Temple and Lehmann bounds for the Cornell potential for bottomonium in the s wave

In the continuum in three dimensions, H = −0.2∇² + V(r), in GeV and GeV⁻¹, for two quarks of mass 5, with V(r) = −0.4/r + 0.2r. Bound the lowest level E with ℓ = 0, using N-term polynomials in r times r e^(−1.5r) or in r² times r e^(−0.6r²) as reduced radial functions. Errors are relative to the kinetic energy.

Bounds are rounded outwards (lower ones down, upper ones up), and Temple's parameter ρ is rounded down. Errors and the gap come from the printed numbers.

Temple's bound, E ≥ ⟨H⟩ − σ²/(ρ − ⟨H⟩) with σ² = ⟨H²⟩ − ⟨H⟩², follows from (H − E)(H − ρ) ≥ 0. It needs a ρ above ⟨H⟩ and no higher than the rest of this sector's spectrum. Interval arithmetic shows V ≥ 0.6657 − 0.954/r. That Coulomb potential, a constant plus 0.2[−b/r] with b = 4.77, adds 0.2[−b²/(2n + 2)²] to that constant for n nodes. It therefore has its second level at 0.6657 + 0.2[−(4.77/4)²] ≈ 0.3813, so take ρ = 0.38. For reference, node counting gives 0.038968217 < E < 0.038968218, with a kinetic energy near 0.376. The tables give the N-term Ritz upper bound, that state's variance and Temple bound, and Lehmann's lower bound. Brackets give errors from the middle of the node count's interval.

For u = r e^(−1.5r), Hu/u = 0.2/r − 0.45 + 0.2r. ⟨1/r⟩ = 3/2 = 1.5 and ⟨r⟩ = 1, so ⟨H⟩ ≈ 0.0500000. The square is 0.04/r² − 0.18/r + 0.2825 − 0.18r + 0.04r², so ⟨H²⟩ ≈ 0.18000 − 0.27000 + 0.28250 − 0.18000 + 0.05333 ≈ 0.06583 and σ² ≈ 0.06333. Temple subtracts 0.06333/0.3300 ≈ 0.1919.
With u normalized and ru added, the matrices of 1, H and H² are S ≈ [[1, 1], [1, 1.33333]], H ≈ [[0.05, 0.0166667], [0.0166667, 0.244444]] and G ≈ [[0.0658333, −0.128611], [−0.128611, 0.354444]]. From the unrounded entries, Ritz's equation is λ² − 0.833333λ + 0.0358333 ≈ 0. Lehmann's bound, the best Temple bound in the span, is the root below ρ of det(G − ρH − λ(H − ρS)), here λ² − 4.32417λ + 0.131064 ≈ 0.
N | Ritz | its σ² | its Temple bound | Lehmann
1 | 0.050 (2.9%) | 0.0633 | −0.142 (48%) | −0.142 (48%)
2 | 0.0455 (1.7%) | 0.0233 | −0.025 (17%) | 0.0305 (2.3%)
3 | 0.03915 (0.048%) | 0.000310 | 0.03824 (0.19%) | 0.03841 (0.15%)
4 | 0.039051 (0.022%) | 0.00106 | 0.0359 (0.82%) | 0.03841 (0.15%)
6 | 0.03896876 (0.00014%) | 2.89×10⁻⁶ | 0.0389602 (0.0021%) | 0.0389642 (0.0011%)
8 | 0.038968314 (0.000026%) | 1.44×10⁻⁶ | 0.0389640 (0.0011%) | 0.03896747 (0.00020%)
At N = 8 (0.1 s), the Ritz state's innermost 1% of probability carries 79% of σ², and its outermost 1% carries 8%. The node count's ρ = 0.56 would take Lehmann's bound to 0.03896780 (0.00011%).

For u = r e^(−0.6r²), Hu/u = −0.4/r + 0.72 + 0.2r − 0.288r². ⟨1/r⟩ = 0.4√30/√π ≈ 1.2360774, ⟨r⟩ = √30/(3√π) ≈ 1.0300645 and ⟨r²⟩ = 5/4 = 1.25, so ⟨H⟩ ≈ 0.0715819. The square is 0.16/r² − 0.576/r + 0.3584 + 0.5184r − 0.37472r² − 0.1152r³ + 0.082944r⁴, so ⟨H²⟩ ≈ 0.3840 − 0.7120 + 0.3584 + 0.5340 − 0.4684 − 0.1978 + 0.2160 ≈ 0.1142 and σ² ≈ 0.1091. Temple subtracts 0.1091/0.3084 ≈ 0.3538.
Adding r²u gives S ≈ [[1, 1.25], [1.25, 2.60417]], H ≈ [[0.0715819, 0.081329], [0.081329, 0.859177]] and G ≈ [[0.114232, 0.0565718], [0.0565718, 0.732058]]. From the unrounded entries, Ritz's equation is λ² − 0.808575λ + 0.0526917 ≈ 0. Lehmann's is λ² − 1.01280λ − 0.301842 ≈ 0.
N | Ritz | its σ² | its Temple bound | Lehmann
1 | 0.072 (8.8%) | 0.1091 | −0.283 (86%) | −0.283 (86%)
2 | 0.072 (8.8%) | 0.107 | −0.276 (84%) | −0.241 (74%)
3 | 0.052 (3.5%) | 0.0927 | −0.231 (72%) | −0.153 (51%)
4 | 0.050 (2.9%) | 0.0935 | −0.234 (73%) | −0.150 (50%)
6 | 0.0453 (1.7%) | 0.0869 | −0.215 (68%) | −0.128 (44%)
8 | 0.0433 (1.2%) | 0.0817 | −0.200 (64%) | −0.117 (41%)
At N = 8 (0.1 s), the Ritz state's innermost 1% of probability carries 83% of σ², and its outermost 1% carries 1%.

With ρ = 0.38, the tables give at best 0.03896747 ≤ E ≤ 0.038968314, a gap of 0.00022%.